Closed-form bounds for a C₁₀H₁₀ hydrocarbon with one square in the Hubbard model

The molecule is C₁₀H₁₀, with the SMILES C=CC=CC(=C)C1=CC=C1. Its 10 carbons, numbered in that order, have one π orbital each, and the 10 bonds are 1–2–3–4–5–6, 7–8–9–10, 5–7 and 7–10. The Hamiltonian is H = −t Σ hᵢⱼ + U Σ nᵢ↑nᵢ↓, where hᵢⱼ = Σσ (c†ᵢσ cⱼσ + h.c.) hops along a bond. Here t = 1 and U = 2.4, so energies are in units of t.

We bracket E₀, the lowest energy of this finite lattice model with 10 π electrons, from the bond graph and its spectrum. Working figures are rounded, while bounds come from interval arithmetic.

Bounds are rounded outwards (lower ones down, upper ones up), and working figures to the nearest. Gaps and percentages come from the printed bounds, and a percentage after “at least” is rounded down.

The graph is bipartite, with the five atoms 1, 3, 5, 8 and 10 on one sublattice and five on the other, so by Lieb's theorem the ground state has spin 0. Its adjacency matrix A has two zero eigenvalues, and the others are ±x, where y = x² solves y⁴ − 10y³ + 31y² − 32y + 6 = 0. So x = 2.2638, 1.7321, 1.2793 and 0.4883. Dropping the repulsion gives E₀ ≥ −2Σx ≥ −11.528.

Langer and Mattis's bound splits H − 6 by spin, into two copies of Tσ + 0.6Σsᵢ(nᵢσ − ½), where Tσ is one spin's hopping and sᵢ = 2nᵢ,−σ − 1 = ±1 is conserved. With s the diagonal matrix of those signs, each is at least −½tr√(A² + 0.36 − 0.6(As + sA)). Changing sign on one sublattice reverses only the last term, so by concavity it can be dropped:
E₀ ≥ 6 − tr√(A² + 0.36) ≈ 6 − 2(2.3420 + 1.8331 + 1.4130 + 0.7736) − 2×0.6 = −7.9234, and the certified bound is E₀ ≥ −7.924.

Counting closed walks avoids the eigenvalues. From tr A² = 20, Jensen's inequality gives E₀ ≥ 6 − 10√(2 + 0.36) ≥ −9.363. The graph has 10 bonds, 12 two-bond paths, 14 three-bond paths, two three-armed stars, one 4-cycle and one tailed 4-cycle, so tr A⁴ = 2×10 + 4×12 + 8×1 = 76 and tr A⁶ = 2×10 + 12×12 + 6×14 + 12×2 + 48×1 + 12×1 = 332. The Gauss rule with these moments of y = x² has nodes at the roots of 5y² − 25y + 12, 0.5379 and 4.4621, with weights 6.2741 and 3.7259. It can only overestimate √(y + 0.36), whose fourth derivative is negative, so E₀ ≥ −8.127, which recovers 86% of the 1.439 that Jensen lost.

For upper bounds, let the two spins fill the negative levels of −A with opposite staggered potentials ±Δ. At Δ = 0.7, with ω = √(x² + Δ²), each eigenvalue ±x contributes −x²/ω to the hopping energy and Δ/ω to the total staggered moment.

x | eigenvalues | ω | x²/ω | Δ/ω
2.2638 | 2 | 2.3696 | 2.1627 | 0.2954
1.7321 | 2 | 1.8682 | 1.6059 | 0.3747
1.2793 | 2 | 1.4583 | 1.1223 | 0.4800
0.4883 | 2 | 0.8535 | 0.2794 | 0.8202
0.0000 | 2 | 0.7000 | 0.0000 | 1.0000

The hopping energy is −10.3406, and the moment per atom is m = 0.59406. Each atom's double occupancy is (1 − mᵢ²)/4, and uneven moments only lower the total, so this spin-density wave's repulsion is at most 6(1 − m²) ≈ 3.8826, and E₀ ≤ −6.458. A self-consistent unrestricted determinant reaches −6.519, with |n↑ − n↓| = 0.74 (6), 0.69 (8, 10), 0.66 (1), 0.65 (9), 0.55 (7), 0.52 (4), 0.49 (3), 0.45 (2) and 0.38 (5) on the atoms in brackets.

A product of singlets puts the two-electron ground state on 1–2, 3–4, 5–6, 7–10 and 8–9 (1.2 − √5.44 = −1.1324 each). The other five bonds average to zero, so E₀ ≤ −5.661.

With the unrestricted determinant, −7.924 ≤ E₀ ≤ −6.519, a gap of 22% of that state's binding energy from separate atoms. A Lanczos vector over 63,504 determinants reaches −7.238, so at least 51% of that gap is on the upper side. Redoing the closed-form constructions at other U gives:

U | E₀ ≥ | ≤ spin-density wave | ≤ product of singlets | gap to the best of these
0.5 | −10.587 | −10.338 | −8.827 | 2.4%
1 | −9.760 | −9.184 | −7.807 | 6.3%
2 | −8.388 | −7.138 | −6.180 | 18%
4 | −6.423 | −4.503 | −4.142 | 43%
8 | −4.199 | −2.431 | −2.360 | 73%
16 | −2.369 | −1.241 | −1.231 | 91%